Three quarks of masses 2, 5 and 8 with linear forces alone

In the 3D continuum (ħ = 1), with no exchange symmetry imposed, H = p₁²/4 + p₂²/10 + p₃²/16 + Σ rᵢⱼ. Bound the lowest energy E at zero total momentum.

Final and intermediate bounds are rounded outwards (lower ones down, upper ones up), with their coefficients rounded in the safe direction. Gaps come from the printed numbers.

1. Sharing the kinetic energy. Each of these momenta is conjugate to its pair's separation, and is squared using p₁ + p₂ + p₃ = 0:
k₁₂ = 2p₁/3 − p₂/3, k₁₂² = 2p₁²/3 + p₂²/3 − 2p₃²/9
k₁₃ = 2p₁/3 − p₃/3, k₁₃² = 2p₁²/3 − 2p₂²/9 + p₃²/3
k₂₃ = 0.6p₂ − 0.4p₃, k₂₃² = −0.24p₁² + 0.6p₂² + 0.4p₃²
The kinetic energy is at least 0.221k₁₂² + 0.195k₁₃² + 0.116k₂₃², term by term:
p₁²: (2/3)·0.221 + (2/3)·0.195 − 0.24·0.116 ≤ 1/4
p₂²: (1/3)·0.221 − (2/9)·0.195 + 0.6·0.116 ≤ 0.1
p₃²: −(2/9)·0.221 + (1/3)·0.195 + 0.4·0.116 ≤ 1/16

2. The pairs. H is at least the sum of three pair Hamiltonians, each its ak² plus its potential. If φu > 0 and Q = r(h − ε)(φu)/φ ≥ 0, then h ≥ ε, by Barta's inequality. The polynomial u is the series solution of Q = 0, cut off and rounded down.
As 0.221 ≥ 1/4.53, pair 12 is at least h/4.53, with h = −∇² + 4.53r.
ε = 6.22, φ = exp(−3.2r): Q = −ru″ − (2 − 6.4r)u′ + (6.4 − 16.46r + 4.53r²)u.
Then u = 1 + 3.2r + 4.08r² + 2.51r³ gives Q ≥ 0.02r + 0.074r² + 11.59r³ − 22.84r⁴ + 11.37r⁵ ≥ 0, as 22.84² ≤ 4·11.59·11.37.
As 0.195 ≥ 1/5.13, pair 13 is at least h/5.13, with h = −∇² + 5.13r.
ε = 6.76, φ = exp(−3.3r): Q = −ru″ − (2 − 6.6r)u′ + (6.6 − 17.65r + 5.13r²)u.
Then u = 1 + 3.3r + 4.31r² + 2.68r³ gives Q ≥ 0.05r + 0.063r² + 11.60r³ − 25.20r⁴ + 13.74r⁵ ≥ 0, as 25.20² ≤ 4·11.60·13.74.
As 0.116 ≥ 1/8.63, pair 23 is at least h/8.63, with h = −∇² + 8.63r.
ε = 9.57, φ = exp(−4r): Q = −ru″ − (2 − 8r)u′ + (8 − 25.57r + 8.63r²)u.
Then u = 1 + 4r + 6.40r² + 4.99r³ gives Q ≥ 0.03r + 0.07r² + 30.55r³ − 72.37r⁴ + 43.06r⁵ ≥ 0, as 72.37² ≤ 4·30.55·43.06.
So E ≥ 6.22/4.53 + 6.76/5.13 + 9.57/8.63 ≥ 3.799.

3. A Gaussian. Take ψ = exp(−(r₁₂² + r₁₃² + 2r₂₃²)/2), and read its coefficients as conductances, with Laplacian
L = [2, −1, −1; −1, 3, −2; −1, −2, 3].
With node 3 grounded, its inverse is [3, 1; 1, 2]/5.
The resistances Rᵢⱼ are 3 (12), 3 (13) and 2 (23), over 5. Each component of rᵢⱼ has the variance Rᵢⱼ/2, so ⟨r⟩ = 2√(R/π) and ⟨1/r⟩ = 2/√(πR), while ⟨pᵢ²⟩ = 3Lᵢᵢ/2. The kinetic energy is (3/4)(2/2 + 3/5 + 3/8) = 1.48125, and Σ⟨r⟩ = 2(√3 + √3 + √2)/√(5π) ≤ 2.4618.

4. The upper bound. Stretching that state by t gives ⟨H⟩ ≤ 1.4813/t² + 2.4618t. At t = 1.06, E ≤ 3.928.

Result: 3.799 ≤ E ≤ 3.928. The gap is 9.8% of the trial state's kinetic energy, 1.48125/1.06² ≈ 1.32. Exact pair levels, which guided each ε, would give 3.909, and a basis of Gaussians gives 3.917 (both uncertified).

Second case. With no exchange symmetry imposed, H = p₁²/4 + p₂²/10 + p₃²/16 + Σ (rᵢⱼ − 1/(4rᵢⱼ)).

1. Sharing the kinetic energy.
k₁₂ = 2p₁/3 − p₂/3, k₁₂² = 2p₁²/3 + p₂²/3 − 2p₃²/9
k₁₃ = 0.7p₁ − 0.3p₃, k₁₃² = 0.7p₁² − 0.21p₂² + 0.3p₃²
k₂₃ = 0.6p₂ − 0.4p₃, k₂₃² = −0.24p₁² + 0.6p₂² + 0.4p₃²
The kinetic energy is at least 0.208k₁₂² + 0.2k₁₃² + 0.121k₂₃², term by term:
p₁²: (2/3)·0.208 + 0.7·0.2 − 0.24·0.121 ≤ 1/4
p₂²: (1/3)·0.208 − 0.21·0.2 + 0.6·0.121 ≤ 0.1
p₃²: −(2/9)·0.208 + 0.3·0.2 + 0.4·0.121 ≤ 1/16

2. The pairs.
As 0.208 ≥ 1/4.81, pair 12 is at least h/4.81, with h = −∇² − 1.2025/r + 4.81r.
ε = 4.68, φ = exp(−3.5r): Q = −ru″ − (2 − 7r)u′ + (5.7975 − 16.93r + 4.81r²)u.
Then u = 1 + 2.89r + 3.34r² + 1.83r³ gives Q ≥ 0.0175 + 0.01477r + 0.04595r² + 6.394r³ − 14.92r⁴ + 8.802r⁵ ≥ 0, as 14.92² ≤ 4·6.394·8.802.
As 0.2 ≥ 1/5, pair 13 is at least h/5, with h = −∇² − 1.25/r + 5r.
ε = 4.75, φ = exp(−3.6r): Q = −ru″ − (2 − 7.2r)u′ + (5.95 − 17.71r + 5r²)u.
Then u = 1 + 2.97r + 3.55r² + 2.05r³ gives Q ≥ 0.01 + 0.0455r + 0.0438r² + 8.457r³ − 18.56r⁴ + 10.25r⁵ ≥ 0, as 18.56² ≤ 4·8.457·10.25.
As 0.121 ≥ 1/8.27, pair 23 is at least h/8.27, with h = −∇² − 2.0675/r + 8.27r.
ε = 5.47, φ = exp(−4.4r): Q = −ru″ − (2 − 8.8r)u′ + (6.7325 − 24.83r + 8.27r²)u.
Then u = 1 + 3.366r + 4.575r² + 3.001r³ gives Q ≥ 0.0005 + 0.002395r + 0.0014075r² + 13.670r³ − 36.680r⁴ + 24.818r⁵ ≥ 0, as 36.680² ≤ 4·13.670·24.818.
So E ≥ 4.68/4.81 + 4.75/5 + 5.47/8.27 ≥ 2.584.

3. A Gaussian. Take ψ = exp(−(3r₁₂² + 4r₁₃² + 7r₂₃²)/2), and read its coefficients as conductances, with Laplacian
L = [7, −3, −4; −3, 10, −7; −4, −7, 11].
With node 3 grounded, its inverse is [10, 3; 3, 7]/61.
The resistances Rᵢⱼ are 11 (12), 10 (13) and 7 (23), over 61. The kinetic energy is (3/4)(7/2 + 10/5 + 11/8) = 165/32, Σ⟨1/r⟩ = 2√(61/π)·(1/√11 + 1/√10 + 1/√7) ≥ 8.7750, and Σ⟨r⟩ = 2(√11 + √10 + √7)/√(61π) ≤ 1.3183.

4. The upper bound. Stretching that state by t gives ⟨H⟩ ≤ 165/(32t²) + 1.3183t − 2.1937/t. At t = 1.7, E ≤ 2.735.

Result: 2.584 ≤ E ≤ 2.735. The gap is 8.5% of the trial state's kinetic energy, (165/32)/1.7² ≈ 1.78. Exact pair levels would give 2.660, and a basis of Gaussians gives 2.684 (both uncertified).